Free energy of the spin-½ Ising model in a tilted field on the NbO net with two types of bond at T = 3

The infinite NbO net has sites A, B and C in each cell (x,y,z). With a bare letter meaning cell 0, the bonds of type 1 are the translates of A–B, A–B(−1,−1,0), A–C, A–C(−1,0,−1) and B–C(0,1,0); those of type 2 are the translates of B–C(0,0,−1). Each site has Pauli matrices X, Y, Z, and H is the sum of ZᵢZⱼ over bonds of type 1, −(1/2) ZᵢZⱼ over bonds of type 2 and −Xᵢ − 2 Zᵢ over sites. Bound f = −T ln tr e^(−H/T) per site.

Bounds are rounded outwards (lower ones down, upper ones up). Gaps and their scale Δ come from the printed numbers, and Δ is rounded up.

Cover the lattice with copies of a tile of N sites. The product of their Gibbs states gives Nf ≤ −T ln tr e^(−H_tile/T) + ⟨cut bonds⟩ (Gibbs–Bogoliubov). For a lower bound, put bonds related by H's symmetries in one class, and divide each coupling in the tile by the share of its class that the tiles keep. H is then the mean of that tiling's symmetric images, and as f is concave in H, Nf is at least the scaled tile's free energy.

The tile 1 = A, 2 = B, 3 = C(0,1,0) has these levels.
−5.573, −3.656, −√5, −2.139, 0.648, √5, 2.268, 8.452
With them unrounded, the trace is e^(1.86) + e^(1.22) + e^(0.75) + e^(0.71) + e^(−0.22) + … ≈ 15.75, and the cut bonds add 0.503, so f ≤ −2.5891. It lacks a class of bond, and so gives no lower bound.

These are the bounds from the tiles found to keep the most squared coupling, with times that leave out that search.
N | bonds kept | f ≥ | f ≤ | time
3 | 2 of 6 | – | −2.5891 | <0.01 s
6 | 6 of 12 | −3.0070 | −2.6492 | 0.02 s
9 | 10 of 18 | −2.9568 | −2.6855 | 0.4 s

Now order the sites by z, then y, then x, then letter. Give each a shield, a few earlier sites, and let h be its bonds to earlier sites plus its field. By strong subadditivity, f is at least the mean over sites of ⟨h⟩ − T[S(site and shield) − S(shield)]. Each term alone is at least −T ln λmax(R), where R is e^(−h/T) traced over the site.
A has the earlier neighbours B(−1,−1,0), C(−1,0,−1), and R has eigenvalues 2.112, 2.582 (×2), 4.206. Its shield then grows by B(0,−1,0), C(0,0,−1).
B has the earlier neighbours A, C(0,0,−1), and R has eigenvalues 2.141, 2.372, 2.861, 3.662. Its shield then grows by C(0,1,−1), B(−1,0,0).
C has the earlier neighbours A, B(0,−1,0), and R has eigenvalues 2.112, 2.582 (×2), 4.206. Its shield then grows by C(−1,0,0), C(0,−1,0).
So −ln(4.206 × 3.662 × 4.206) gives f ≥ −4.18. The Markov entropy decomposition instead minimizes that mean over density matrices that agree wherever their images under H's symmetries overlap, with shields grown to k sites. Its gap to the best tiling's f ≤ −2.6855 is given relative to Δ = 0.739, the most that the best lower bound lets f lie below −T ln 2.
k | unknown averages | f ≥ | gap/Δ | time
2 | 69 | −2.9365 | 34% | 0.1 s
3 | 319 | −2.8339 | 20% | 0.5 s
4 | 1416 | −2.8183 | 18% | 10 s

These are some uncertified averages in the density matrices that attain those bounds.
average | k = 2 | k = 3 | k = 4
⟨ZZ⟩ on A, B | −0.362 | −0.260 | −0.250
⟨ZZ⟩ on B, C(0,1,0) | −0.312 | −0.111 | −0.097
⟨ZZ⟩ on B, C(0,0,−1) | 0.411 | 0.346 | 0.283
⟨X⟩ on A | 0.258 | 0.277 | 0.281
⟨Z⟩ on A | 0.156 | 0.104 | 0.102
⟨X⟩ on B | 0.254 | 0.272 | 0.275
⟨Z⟩ on B | 0.267 | 0.349 | 0.354
⟨ZZ⟩ on A, B(0,−1,0) | 0.858 | 0.215 | 0.174
⟨ZZ⟩ on B(−1,−1,0), C(−1,0,−1) | 0.933 | 0.279 | 0.310

With translations as the only lattice symmetry, k = 2 gives −2.9449. For comparison, the high-temperature series −T ln 2 − (27/8)T⁻¹ + 6T⁻² − (1765/192)T⁻³ is no bound. It is set beside the bounds on f here.
T | k = 2 ≥ | tiles ≤ | series
12 | −8.622 | −8.532 | −8.563
6 | −4.694 | −4.533 | −4.597
3 | −2.937 | −2.685 | −2.878
3/2 | −2.263 | −1.940 | −3.347
3/4 | −2.075 | −1.720 | −16.143